Lower bounds from spin-reflection positivity for a seven-site cluster with 11 bonds in the attractive Hubbard model

The seven sites have one orbital each, and the 11 bonds are 1–2–3–4–5–6, 1–5, 1–6, 2–4, 2–5, 2–6 and 2–7. The Hamiltonian is H = −t Σ hᵢⱼ + U Σ nᵢ↑nᵢ↓, where hᵢⱼ = Σσ (c†ᵢσ cⱼσ + h.c.) hops along a bond. Here t = 1 and U = −4, so energies are in units of t.

E(N) is the lowest energy of this finite lattice model with N electrons. We certify E(8) and its even neighbours.

Bounds are rounded outwards (lower ones down, upper ones up), unless marked ≈. Differences and percentages come from the printed numbers.

Every multiplet of 8 electrons has a state with four of each spin. Its amplitudes form a 35×35 matrix W, indexed by the up and down occupations a and b. H acts as L(W) = TW + WT + D∘W, where T is the one-body operator for four spinless fermions, ∘ multiplies entries and D(a, b) = −4a·b. So D is minus a Gram matrix.

Replacing a Hermitian W by |W| can't raise that term and changes no other, so some lowest state has W₀ ⪰ 0 (Lieb). If W ≻ 0 and L(W) ⪰ eW, then E(8) tr(W₀W) = tr(W₀L(W)) ≥ e tr(W₀W). This matrix form of Barta's bound needs only 35×35 factorizations for 1,225 amplitudes. The one-electron levels are −3.615, −1.100, −0.331, 0.481, 1, 1.660 and 1.904. W = 1 has L(W) = 2T − 16, so the lowest four give e ≈ 2×(−4.565) − 16 = −25.130. The best determinant found gives −20.19525 and a converged Lanczos vector −20.89761. Errors below are measured from the latter, as shares of the correlation energy between the two, 0.70236.

The matrix exp(−βT) is a number-projected BCS state, and multiplying its entries by exp(−gD), a Gutzwiller factor, keeps it positive. With tr W² = 1 and δ = 10⁻⁷ added to the diagonal, the largest e and the Rayleigh quotient bracket E(8) (a dash is below −100):

β | g = 0 | g = 0.05 | g = 0.1 | g = 0.2 | g = 0.3
0.3 | [−21.85, −19.97] | [−22.3, −19.7] | [−22.6, −19.3] | [−23.2, −18.5] | [−23.8, −17.8]
0.5 | [−43, −20.28] | [−21.58, −20.32] | [−21.73, −20.14] | [−22.5, −19.4] | [−23.2, −18.5]
0.7 | [–, −20.21] | [−27.6, −20.48] | [−21.32, −20.48] | [−22.0, −19.92] | [−22.7, −19.0]
1.5 | [–, −19.6] | [−45, −20.25] | [−26.9, −20.61] | [−22.0, −20.54] | [−22.1, −19.8]
3 | [–, −19.2] | [−58, −19.93] | [−34, −20.40] | [−27.1, −20.57] | [−25.3, −19.98]
10 | [–, −19.0] | [–, −19.7] | [−86, −20.29] | [−69, −20.52] | [−66, −19.98]

The best lower bound here, at β = 0.7 and g = 0.1, errs by 60%, and the best upper bound, at β = 1.5 and g = 0.1, by 41%. The latter state's own lower bound is worse than that of W = 1. Lanczos vectors grown from W = 1 needn't be positive, so δ is tuned for their lower bounds.

steps | least eigenvalue of W | δ | E(8) ≥ | error | E(8) ≤ | error
4 | −0.009 | 0.1 | −21.74 | 120% | −20.351 | 78%
8 | −5×10⁻⁴ | 0.1 | −21.77 | 124% | −20.837 | 8.6%
12 | −0.008 | 0.3 | −22.81 | 272% | −20.885 | 1.8%
16 | 3×10⁻⁴ | 0.003 | −21.65 | 107% | −20.89708 | 0.075%
24 | 0.001 | 3×10⁻⁴ | −20.916 | 2.6% | −20.89760 | 0.0014%

After 62 Lanczos steps, W's eigenvalues begin 0.861, 0.294, 0.285, 0.151 and 0.134. With δ = 10⁻⁷ it proves −20.89762 ≤ E(8) ≤ −20.89761, in 0.02 s. Other sectors go the same way.

N | size of W | free electrons | E(N) ≥ | E(N) ≤ | E(N) − E(N − 2)
2 | 7 | −7.230 | −8.3897 | −8.3896 | –
4 | 21 | −9.430 | −13.2642 | −13.2641 | [−4.8746, −4.8744]
6 | 35 | −10.092 | −17.5326 | −17.5325 | [−4.2685, −4.2683]
8 | 35 | −9.130 | −20.8977 | −20.8976 | [−3.3652, −3.3650]
10 | 21 | −7.130 | −23.7724 | −23.7723 | [−2.8748, −2.8746]
12 | 7 | −3.810 | −26.1029 | −26.1028 | [−2.3306, −2.3304]

So at N = 8 the next pair costs 0.4902 to 0.4906 more than the last, against 1.038 for free electrons.